Seven quantum particles joined as a network of 13 bonds: bounds from springs

Seven distinguishable particles of mass 1 move in the three-dimensional continuum at zero total momentum. They are bonded along 12, 13, 14, 15, 16, 17, 23, 24, 25, 34, 36, 47, 56, and H = Σpᵢ²/2mᵢ + Σ_bonds v(r), with ħ = 1. Bound the ground-state energy E for v = −1/r and v = r.

Bounds are rounded outwards (lower ones down, upper ones up), and the constants in their formulas in the safe direction. Percentages come from the printed numbers.

If the kinetic energy is at least Σap², with each p conjugate to its bond, then E is at least the sum of the lowest levels e(a) of ap² + v. The naive split divides each particle's 1/2m equally among its bonds. Any springs kr²/2 on the bonds give a split that wastes nothing: if their ground state has ⟨r²⟩ = (3/2)D on a bond, then a = kD²/2 and p = Σₗ⟨rₗ·r⟩pₗ/⟨r²⟩ (optimized Hall–Post). In the tables D, a and e are rounded down in turn, and sums count each bond of a row. For k = 1 the normal modes' z = ω² solve (z − 3)(z − 7)(z² − 7z + 9)(z² − 9z + 19) = 0, and are 1.70, 3, 3.38, 5.30, 5.62, 7, so Σω = ΣD ≈ 12.19.
bonds | naive a | D | a
12, 13 | 1/12 + 1/8 = 5/24 | 0.842016 | 0.354495
14 | 1/12 + 1/8 = 5/24 | 0.845350 | 0.357308
15, 16 | 1/12 + 1/6 = 1/4 | 0.915493 | 0.419063
17 | 1/12 + 1/4 = 1/3 | 1.030250 | 0.530707
23 | 1/8 + 1/8 = 1/4 | 0.911165 | 0.415110
24, 34 | 1/8 + 1/8 = 1/4 | 0.921166 | 0.424273
25, 36 | 1/8 + 1/6 = 7/24 | 0.982723 | 0.482872
47 | 1/8 + 1/4 = 3/8 | 1.062867 | 0.564843
56 | 1/6 + 1/6 = 1/3 | 1.020171 | 0.520374

For v = −1/r, scaling gives e(a) = −0.25/a. The best springs obey k ∝ 1/D^(3/2), solved by iteration (0.06 s) and rounded.
bond | naive e | e at k = 1 | tuned k | D | a | e
12 (×2) | −1.2000 | −0.7053 | 1 | 0.8956 | 0.4010 | −0.6235
14 | −1.2000 | −0.6997 | 0.96 | 0.9214 | 0.4075 | −0.6135
15 (×2) | −1.0000 | −0.5966 | 0.79 | 1.0469 | 0.4329 | −0.5776
17 | −0.7500 | −0.4711 | 0.55 | 1.3384 | 0.4926 | −0.5076
23 | −1.0000 | −0.6023 | 0.87 | 0.9811 | 0.4187 | −0.5971
24 (×2) | −1.0000 | −0.5893 | 0.84 | 1.0046 | 0.4238 | −0.5900
25 (×2) | −0.8572 | −0.5178 | 0.7 | 1.1330 | 0.4492 | −0.5566
47 | −0.6667 | −0.4427 | 0.51 | 1.3982 | 0.4985 | −0.5016
56 | −0.7500 | −0.4805 | 0.62 | 1.2314 | 0.4700 | −0.5320
Summing over bonds gives E ≥ −12.4811 (naive), −7.5143 (k = 1) and −7.4472 (tuned k). Parabolas α + 0.171 kr²/2 that touch v lie above it, so envelope theory gives Σα + (3/2)Σω ≤ −9.9275 + 16.0058 × √0.171, and E ≤ −3.3087. A Gaussian with variances sD has ⟨H⟩ ≤ 4.0015/s − 10.057/√s, so E ≤ −6.3190 at s = 0.633. Write it as exp(−ρ²/4s). Any function of this hyperradius ρ sees at most −0.88923∇² − 40.861/ρ in 18 dimensions, the operator that reproduces those terms, so E ≤ −6.4968.
Thus −7.4472 ≤ E ≤ −6.4968. Relative to the best upper bound, the three splits fall short by 92%, 16% and 15%, and the envelope misses by 49%. Tuning the springs closes 7% of the gap left at k = 1.

For v = r, scaling gives e(a) ≥ 2.3381 a^(1/3). The best springs obey k ∝ 1/√D, solved by iteration (0.06 s) and rounded.
bond | naive e | e at k = 1 | tuned k | D | a | e
12 (×2) | 1.386 | 1.65475 | 1 | 0.855182 | 0.365668 | 1.67195
14 | 1.386 | 1.65911 | 1 | 0.862164 | 0.371663 | 1.68104
15 (×2) | 1.472 | 1.74967 | 0.95 | 0.943092 | 0.422475 | 1.75440
17 | 1.621 | 1.89298 | 0.89 | 1.084776 | 0.523648 | 1.88455
23 | 1.472 | 1.74415 | 0.96 | 0.930137 | 0.415274 | 1.74438
24 (×2) | 1.472 | 1.75689 | 0.95 | 0.942772 | 0.422189 | 1.75400
25 (×2) | 1.550 | 1.83431 | 0.92 | 1.016136 | 0.474964 | 1.82424
47 | 1.686 | 1.93273 | 0.87 | 1.124480 | 0.550038 | 1.91569
56 | 1.621 | 1.88062 | 0.9 | 1.064373 | 0.509800 | 1.86779
Summing over bonds gives E ≥ 19.546 (naive), 23.10083 (k = 1) and 23.10263 (tuned k). Parabolas α + 0.847 kr²/2 that touch v lie above it, so envelope theory gives Σα + (3/2)Σω ≤ 8.153 + 17.730 × √0.847, and E ≤ 24.471. A Gaussian with variances sD has ⟨H⟩ ≤ 4.4325/s + 20.389 √s, so E ≤ 23.170 at s = 0.574. Functions of its hyperradius see at most −0.98500∇² + 4.8730 ρ in 18 dimensions, so E ≤ 23.156.
Thus 23.10263 ≤ E ≤ 23.156. Relative to the best upper bound, the three splits fall short by 16%, 0.24% and 0.23%, and the envelope misses by 5.7%. Tuning the springs closes 3% of the gap left at k = 1.